Relaxation rate of a facilitated spin chain with additive rates

In equilibrium the sites of an infinite chain independently hold 0 or 1, with probabilities 1/5 and 4/5. Site i is redrawn at a rate equal to the number of the sets {i − 1, i + 1}, {i − 1, i + 3} and {i + 1, i + 3} that hold only 1's. Bound the generator's gap Δ.

All bounds are rounded outwards (lower ones down, upper ones up). The percentage width comes from the printed bounds.

Minus the generator is H = Σhᵢ, where hᵢ = g(1 − average over site i), and the rate g depends on the context, which is written with a dot for that site. A site with 111 on its right is always mobile, so that string can spread to free any site, and only constants are invariant.

On 2 free sites (in parentheses) between fixed ones, the nonzero blocks of H are
0(00,01)101 (and 5 more with this spectrum): [[4,−4], [−1,1]]/5, eigenvalues 0, 1
0(00,01,10,11)111 (and 3 more with this spectrum): [[4,−4,0,0], [−1,5,0,−4], [0,0,12,−12], [0,−1,−3,4]]/5, characteristic polynomial x(25x³ − 125x² + 168x − 60), eigenvalues 0, 0.574, 1.36, 3.06
0(01,10,11)011 (and 3 more with this spectrum): [[4,0,−4], [0,4,−4], [−1,−1,2]]/5, eigenvalues 0, 4/5, 6/5
0(10,11)101 (and 1 more with this spectrum): [[12,−12], [−3,3]]/5, eigenvalues 0, 3
1(00,01,10,11)111: [[8,−4,−4,0], [−1,13,0,−12], [−1,0,13,−12], [0,−3,−3,6]]/5, characteristic polynomial x(5x − 13)(5x² − 27x + 30), eigenvalues 0, (27 − √129)/10, 13/5, (27 + √129)/10

On 3 free sites, the slowest blocks of H are
0(000,001,010,011,100,101,110,111)111 (and 1 more with this spectrum): [[4,−4,0,0,0,0,0,0], [−1,5,0,−4,0,0,0,0], [0,0,16,−12,0,0,−4,0], [0,−1,−3,8,0,0,0,−4], [0,0,0,0,8,−4,−4,0], [0,0,0,0,−1,13,0,−12], [0,0,−1,0,−1,0,14,−12], [0,0,0,−1,0,−3,−3,7]]/5, eigenvalues 0, 0.429, 0.960, 1.47, 1.61, …
1(000,001,010,011,100,101,110,111)101: [[8,−4,0,0,−4,0,0,0], [−1,5,0,0,0,−4,0,0], [0,0,24,−12,0,0,−12,0], [0,0,−3,15,0,0,0,−12], [−1,0,0,0,5,−4,0,0], [0,−1,0,0,−1,6,0,−4], [0,0,−3,0,0,0,15,−12], [0,0,0,−3,0,−1,−3,7]]/5, characteristic polynomial x(x − 1)(x − 3)(125x⁵ − 1625x⁴ + 7305x³ − 14191x² + 11586x − 2880), eigenvalues 0, 0.428, 1, 1.40, 2.06, …

Upper bounds. A test function Σₓe^(ikx)uₓ gives Δ ≤ f/S, its Dirichlet form over its variance, per site. Below, [w] is 1 where the string w occurs and 0 elsewhere. For u = [000000] at k = 0, f sums probability × rate × |change|² over one direction of each move that contributes: 00000(1→0)101 64/1953125 × 1/5 × 1; 00000(1→0)111 256/1953125 × 1/5 × 1. S is the Fourier sum of the covariances at all distances, and both come from unrounded values. The best few distinct bounds from each length of string, with k the best multiple of π/2 or π/3 for each u:
u | mean | covariance at distance 0, 1, … | k | S | f | Δ ≤
[0] | 1/5 | 4/25 | 0 | 4/25 | 192/625 | 48/25
[00] | 1/25 | 24/625, 4/625 | 0 | 32/625 | 128/3125 | 4/5
[11] | 16/25 | 144/625, 64/625 | π | 16/625 | 128/3125 | 8/5
[000] | 1/125 | 124/15625, 24/15625, 4/15625 | 0 | 36/3125 | 128/15625 | 32/45
[001] | 4/125 | 484/15625, −16/15625, −16/15625 | π/3 | 484/15625 | 576/15625 | 144/121
[0000] | 1/625 | 0.00160, 0.000317, 24/390625, 4/390625 | 0 | 928/390625 | 64/78125 | 10/29
[00000] | 1/3125 | 0.000320, 0.0000639, 0.0000127, 2.46×10⁻⁶, … | 0 | 0.000479 | 64/390625 | 0.343
[000000] | 1/15625 | 0.0000640, 0.0000128, 2.56×10⁻⁶, 5.08×10⁻⁷, … | 0 | 23424/244140625 | 64/1953125 | 125/366
Optimizing u on 2, 3, 7, 9 sites (2, 4, 64, 256 parameters, 0.3 s) gives Δ ≤ 0.791, 0.618, 0.226, 0.205 at k = 0.

Lower bounds. Let εₘ be the least nonzero level of m consecutive terms with the worst fixed boundary. Terms more than 3 apart commute, so their products are ≥ 0, and ‖h‖ ≤ 3. Squaring the block and adding its translates, as Knabe did, then gives Δ ≥ (mεₘ − 3² × 3)/(m − 3), which no length below makes positive. More flexibly, a semidefinite program makes Σᵢⱼhᵢhⱼ/(m − |i − j|) − γΣhᵢ/m + Y⊗1 − 1⊗Y ≥ 0 on the block, where Y acts on the excited states of m − 1 terms, within each class of strings that they connect. Over all translates Y cancels and only distant products are missing, so H² ≥ γH and Δ ≥ γ.
m | largest matrix | εₘ ≥ | that boundary | unknowns in Y | γ | seconds
4 | 16 | 0.3343 | 0…110 | 236 | fails (≈ −0.060) | 0.1
5 | 32 | 0.2723 | 0…101 | 1101 | 0.125 | 0.9
6 | 64 | 0.2399 | 0…101 | 4733 | 0.161 | 31
7 | 128 | 0.2196 | 0…101 | – | not run | 0.2
8 | 256 | 0.2077 | 0…101 | – | not run | 0.4

What mattered at m = 5. Each version of that inequality is limited by a worst block state (uncertified), whose products at distance 0, 1, … add up to about the best γ, in units of its energy. With Y = 0 it has 34, 39, 5, 12, 10% of its energy on successive terms, whereas Y forces equal shares.
version | % of its energy in the leading contexts | products by distance | γ
Y = 0 | 0·111: 70, 1·111: 18, 0·101: 10, 1·011: 2, the rest: <1 | 1.350, −0.531, 0.080, −1.331, 0.026 | none
no products beyond distance 3 | 0·111: 39, 1·011: 24, 1·001: 19, 1·110: 8, the rest: 10 | 1.0646, −0.5561, 0.0430, −0.5027 | 0.0486
full | 0·111: 73, 0·101: 10, 1·001: 6, 1·111: 5, the rest: 6 | 1.110, −0.603, 0.055, −0.456, 0.020 | 0.125

So 0.161 ≤ Δ ≤ 0.205, a width of 21% of the upper bound.